An electron in an orthorhombic nanocrystal with 10 facets

In nm, the crystal is cut out by x ≤ 3, x + z ≤ 5 and y + z ≤ 4, with their images under all sign changes. Bound the lowest eigenvalue λ of the continuum −∇² with hard walls, and the confinement energy 38.1λ/m meV for an effective mass of m = 0.25 electron masses.

Bounds are rounded outwards (lower ones down, upper ones up). Gaps, percentages and energies in meV come from the printed bounds.

facet | copies | corners | area | distance from (0, 0, 0) | copies×area/distance
x = 3 | 2 | (3, −2, −2), (3, 2, −2), (3, 4, 0), (3, 2, 2), (3, −2, 2), (3, −4, 0) | 24 | 3 | 16
x + z = 5 | 4 | (3, −2, 2), (3, 2, 2), (1, 0, 4) | 4√2 | 5√2/2 | 32/5
y + z = 4 | 4 | (−3, 4, 0), (−3, 2, 2), (−1, 0, 4), (1, 0, 4), (3, 2, 2), (3, 4, 0) | 20√2 | 2√2 | 40

The volume is 48 + 80/3 + 320/3 = 544/3, and a ball of that volume has a lower level (Faber–Krahn), so λ ≥ 0.8005. A trial state that is constant on scaled copies of the surface gives λ ≤ π²Σ(area/distance)/(3×volume) ≈ π²×62.400/(3×181.33), at most 1.133.

The section at height z or −z has the area S = 48 − 12z for 0 ≤ z ≤ 2 and 80 − 36z + 4z² for 2 ≤ z ≤ 4. By Faber–Krahn in the plane it costs at least V = (2.4048255…)²π/S, so the lowest level of −f″ + Vf is a lower bound. With each slab's least V, integrate −f″ + Vf = 0.713f downwards from f(4) = 0:

down to z | largest S | V ≥ | −f′/f
3.75 | 1.250 | 14.5 | 5.09
3.5 | 3.000 | 6.05 | 2.93
3.25 | 5.250 | 3.46 | 2.11
3 | 8.000 | 2.27 | 1.65
2.75 | 11.25 | 1.61 | 1.33
2.5 | 15.00 | 1.21 | 1.09
2.25 | 19.25 | 0.943 | 0.904
2 | 24.00 | 0.757 | 0.747
1.75 | 27.00 | 0.672 | 0.621
1.5 | 30.00 | 0.605 | 0.514
1.25 | 33.00 | 0.550 | 0.419
1 | 36.00 | 0.504 | 0.331
0.75 | 39.00 | 0.465 | 0.248
0.5 | 42.00 | 0.432 | 0.167
0.25 | 45.00 | 0.403 | 0.086
0 | 48.00 | 0.378 | 0.0013

With no node and f still growing at the middle, λ ≥ 0.713. Among states even under x → −x, y → −y and z → −z, Liu's Crouzeix–Raviart bound (10576 faces) puts the first two levels above 0.854 and 2.39. Given the second, Lehmann–Goerisch turns each Ritz upper bound into a lower one, here with polynomials on 58 tetrahedra:

degree | functions | lower | upper | gap/upper | time
2 | 80 | 0.894 | 0.908 | 1.5% | 10 ms
3 | 265 | 0.89881 | 0.89926 | 0.050% | 30 ms
4 | 624 | 0.898967 | 0.899027 | 0.0067% | 60 ms
6 | 2096 | 0.8989912 | 0.8989986 | 0.00082% | 0.3 s

With 0.8989912 ≤ λ ≤ 0.8989986, the energy is 137.006 to 137.008 meV, of which Faber–Krahn proves 89% and the slices 79%. The lowest level that is odd under x → −x lies in [1.73836, 1.73868], by the same method, so it is 127.91 to 127.97 meV higher. The lowest level that is odd under y → −y lies in [1.81724, 1.81738], by the same method, so it is 139.93 to 139.97 meV higher. The lowest level that is odd under z → −z lies in [1.85704, 1.85740], by the same method, so it is 146.00 to 146.07 meV higher.